Where Temple's bound loses for ¹Σ⁺, ³Σ⁺ and ³Π in He₂H³⁺ (line with spacings R and 3R/2, R = 1.25 bohr)

Two electrons move in the continuum around fixed nuclei: He(1), He(2) and H lie on a line in that order, with spacings R and 3R/2, where R = 1.25. In atomic units Ĥ = h₁ + h₂ + 1/r₁₂, with h = −∇²/2 − 2/r_He(1) − 2/r_He(2) − 1/r_H. Energies omit the nuclear repulsion, 4/1.25 + 2/1.875 + 2/3.125 ≈ 4.907. The point group is C∞v, of whose rotations about the z axis only multiples of 45° are used to sort the states. In each of the sectors ¹Σ⁺ (totally symmetric), ³Σ⁺ and ³Π (transforming like x), the levels are E₀ ≤ E₁ ≤ …, with each multiplet counted once. How is a trial function's residual spread over kinetic energy, and what does weighting it gain?

Bounds are rounded outwards (lower ones and ρ down, upper ones up), and gaps and percentages come from the printed numbers. Gaps, w and w·m are rounded up, and shares of ‖r‖² down.

Certified lower bounds on the levels of h include −4.402 (1σ), −3.222 (2σ), −2.052 (3σ), −2.011 (1π), −1.565 (4σ), −1.323 (2π) and −1.047 (3π). Their sums bound the levels of Ĥ, as the repulsion is positive. Bazley's projection, 1/r₁₂ ≥ (Q r₁₂ Q)⁻¹ with Q spanned by the pairs of 38 orbitals, restores part of it:

sector | some low configurations without repulsion | Bazley's E₀ ≥ | Bazley's E₁ ≥
¹Σ⁺ | (1σ)² −8.804, 1σ 2σ −7.624, 1σ 3σ −6.454 | −7.781 | −6.530
³Σ⁺ | 1σ 2σ −7.624, 1σ 3σ −6.454, 1σ 4σ −5.967 | −6.945 | −5.991
³Π | 1σ 1π −6.413, 1σ 2π −5.725, 1σ 3π −5.449 | −5.822 | −5.303

For a normalized ψ of K symmetrized correlated Gaussians, λ = ⟨Ĥ⟩ is an upper bound and r = (Ĥ − λ)ψ is the residual. If λ < ρ ≤ E₁, then (Ĥ − E₀)(Ĥ − ρ) ≥ 0, which gives Temple's E₀ ≥ λ − ‖r‖²/(ρ − λ). Even with half its kinetic energy, h is certified to stay above −6.7. So with T the electrons' kinetic energy and any s > 0, Ĥ + c ≥ (T + s)/2 for c = 13.4 + s/2. Dividing the product by Ĥ + c discounts the residual's short wavelengths, and gives the weighted bound E₀ ≥ λ − μ(ρ + c)/(ρ − λ) for a certified μ ≥ 2⟨r|(T + s)⁻¹|r⟩. Both norms are rounded up far enough to cover the rounding of λ.

Both norms come from m(t) = ⟨r|exp(−tT)|r⟩, in which kinetic energies above about 1/t are damped: ‖r‖² = m(0), and μ must be at least 2∫exp(−st)m(t)dt over t > 0. That integrand is convex, so trapezoids overestimate it, and any μ ≥ Σ w·m will do. The weight w is exp(−st) times the lengths of the intervals beside t, with 2/s for the unbounded one. Each sector's first table has m for several bases, and that sum for the largest, all rounded up. Its second compares some smaller bases' gaps with their error, estimated by the height δ of their λ above the best one.

¹Σ⁺ has ρ = −6.53, s = 2 and c = 14.4:

t | m, K = 16 | m, K = 64 | m, K = 256 | w | w·m
0 | 3.25 | 0.776 | 0.0983 | 5.00×10⁻⁶ | 4.92×10⁻⁷
5×10⁻⁶ | not computed | not computed | 0.00409 | 2.00×10⁻⁵ | 8.18×10⁻⁸
2×10⁻⁵ | not computed | 0.229 | 0.00145 | 9.50×10⁻⁵ | 1.38×10⁻⁷
0.0001 | not computed | 0.0781 | 0.000461 | 0.000480 | 2.22×10⁻⁷
0.0005 | 0.854 | 0.0245 | 0.000153 | 0.00190 | 2.91×10⁻⁷
0.002 | 0.352 | 0.00828 | 5.80×10⁻⁵ | 0.00947 | 5.50×10⁻⁷
0.01 | 0.120 | 0.00231 | 1.73×10⁻⁵ | 0.0471 | 8.15×10⁻⁷
0.05 | 0.0246 | 0.000438 | 3.07×10⁻⁶ | 0.172 | 5.29×10⁻⁷
0.2 | 0.00437 | 5.77×10⁻⁵ | 3.68×10⁻⁷ | 0.637 | 2.35×10⁻⁷
1 | 0.000243 | 5.34×10⁻⁶ | 2.53×10⁻⁸ | 0.244 | 6.18×10⁻⁹

The sum is at most 3.36×10⁻⁶. With μ = 3.36×10⁻⁶ and λ = −7.7275230 the gap is 3.36×10⁻⁶·7.87/1.1975230 ≤ 0.0000221, against Temple's 0.0983/1.1975230 ≤ 0.0821. So E₀ ∈ [−7.7275451, −7.7275230].

K | λ | δ | ‖r‖² | μ | Temple gap/δ | weighted gap/δ
2 | −7.394 | 0.334 | 10.5 | 0.651 | 36 | 18
4 | −7.613 | 0.115 | 8.48 | 0.229 | 68 | 14
8 | −7.687 | 0.0405 | 5.07 | 0.0840 | 108 | 14
32 | −7.7262 | 0.00132 | 1.93 | 0.00338 | 1222 | 17
64 | −7.72736 | 0.000163 | 0.776 | 0.000423 | 3976 | 17

³Σ⁺ has ρ = −5.991, s = 2 and c = 14.4:

t | m, K = 16 | m, K = 64 | m, K = 256 | w | w·m
0 | 4.10 | 0.801 | 0.130 | 5.00×10⁻⁶ | 6.50×10⁻⁷
5×10⁻⁶ | not computed | not computed | 0.00547 | 2.00×10⁻⁵ | 1.10×10⁻⁷
2×10⁻⁵ | not computed | 0.213 | 0.00182 | 9.50×10⁻⁵ | 1.73×10⁻⁷
0.0001 | not computed | 0.0702 | 0.000564 | 0.000480 | 2.71×10⁻⁷
0.0005 | 1.26 | 0.0243 | 0.000196 | 0.00190 | 3.73×10⁻⁷
0.002 | 0.463 | 0.00960 | 8.26×10⁻⁵ | 0.00947 | 7.83×10⁻⁷
0.01 | 0.143 | 0.00263 | 2.44×10⁻⁵ | 0.0471 | 1.15×10⁻⁶
0.05 | 0.0268 | 0.000483 | 4.30×10⁻⁶ | 0.172 | 7.40×10⁻⁷
0.2 | 0.00374 | 6.77×10⁻⁵ | 6.24×10⁻⁷ | 0.637 | 3.98×10⁻⁷
1 | 0.000246 | 5.49×10⁻⁶ | 4.73×10⁻⁸ | 0.244 | 1.16×10⁻⁸

The sum is at most 4.66×10⁻⁶. With μ = 4.66×10⁻⁶ and λ = −6.9293154 the gap is 4.66×10⁻⁶·8.409/0.9383154 ≤ 0.0000418, against Temple's 0.130/0.9383154 ≤ 0.139. So E₀ ∈ [−6.9293572, −6.9293154].

K | λ | δ | ‖r‖² | μ | Temple gap/δ | weighted gap/δ
4 | −6.809 | 0.120 | 9.77 | 0.234 | 100 | 20
8 | −6.888 | 0.0413 | 6.71 | 0.0781 | 181 | 18
16 | −6.919 | 0.0103 | 4.10 | 0.0227 | 429 | 20
32 | −6.9278 | 0.00152 | 1.95 | 0.00351 | 1369 | 21
64 | −6.92913 | 0.000185 | 0.801 | 0.000460 | 4615 | 22

³Π has ρ = −5.303, s = 5 and c = 15.9 (its Gaussians also reach ³Φ, which Bazley's bound puts above −5.001):

t | m, K = 16 | m, K = 64 | m, K = 256 | w | w·m
0 | 2.04 | 0.459 | 0.0973 | 2.00×10⁻⁵ | 1.95×10⁻⁶
2×10⁻⁵ | not computed | not computed | 0.00411 | 0.000100 | 4.11×10⁻⁷
0.0001 | not computed | 0.0490 | 0.00151 | 0.000480 | 7.25×10⁻⁷
0.0005 | 0.643 | 0.0174 | 0.000600 | 0.00190 | 1.14×10⁻⁶
0.002 | 0.214 | 0.00693 | 0.000291 | 0.00941 | 2.74×10⁻⁶
0.01 | 0.0678 | 0.00230 | 0.000112 | 0.0457 | 5.12×10⁻⁶
0.05 | 0.0208 | 0.000496 | 3.07×10⁻⁵ | 0.148 | 4.55×10⁻⁶
0.2 | 0.00390 | 7.84×10⁻⁵ | 5.65×10⁻⁶ | 0.203 | 1.15×10⁻⁶

The sum is at most 1.78×10⁻⁵. With μ = 1.78×10⁻⁵ and λ = −5.809368 the gap is 1.78×10⁻⁵·10.597/0.506368 ≤ 0.000373, against Temple's 0.0973/0.506368 ≤ 0.193. So E₀ ∈ [−5.809741, −5.809368].

K | λ | δ | ‖r‖² | μ | Temple gap/δ | weighted gap/δ
1 | −5.350 | 0.459 | 4.35 | 0.421 | 202 | 207
2 | −5.547 | 0.262 | 4.95 | 0.266 | 77 | 44
4 | −5.725 | 0.0844 | 4.59 | 0.110 | 129 | 33
8 | −5.783 | 0.0264 | 3.30 | 0.0355 | 260 | 30
32 | −5.8083 | 0.00107 | 0.861 | 0.00195 | 1592 | 38

At most 2.72 m(t) of ‖r‖² can lie at kinetic energies T < 1/t, so the rest lies higher. That share is shown for the largest basis, using a lower bound on its ‖r‖². The table also gives the factors by which the error and the two norms fall as K grows, and the enclosure's width relative to the ionization energy (the ion's ground energy, from a separate trial function, less this level's upper bound: −4.399 + 7.727 = 3.328 for ¹Σ⁺, −4.399 + 6.929 = 2.530 for ³Σ⁺, −4.399 + 5.809 = 1.410 for ³Π).

sector | share of ‖r‖² | K | δ falls by | μ by | ‖r‖² by | width | seconds for the largest basis
¹Σ⁺ | 1 − 2.72·0.00409/0.0981 ≥ 88% at T > 200000 | 8 → 64 | 248 | 199 | 6.5 | 0.00066% | 36
³Σ⁺ | 1 − 2.72·0.00547/0.129 ≥ 88% at T > 200000 | 16 → 64 | 56 | 49 | 5.1 | 0.0017% | 36
³Π | 1 − 2.72·0.00411/0.0971 ≥ 88% at T > 50000 | 4 → 32 | 79 | 56 | 5.3 | 0.026% | 60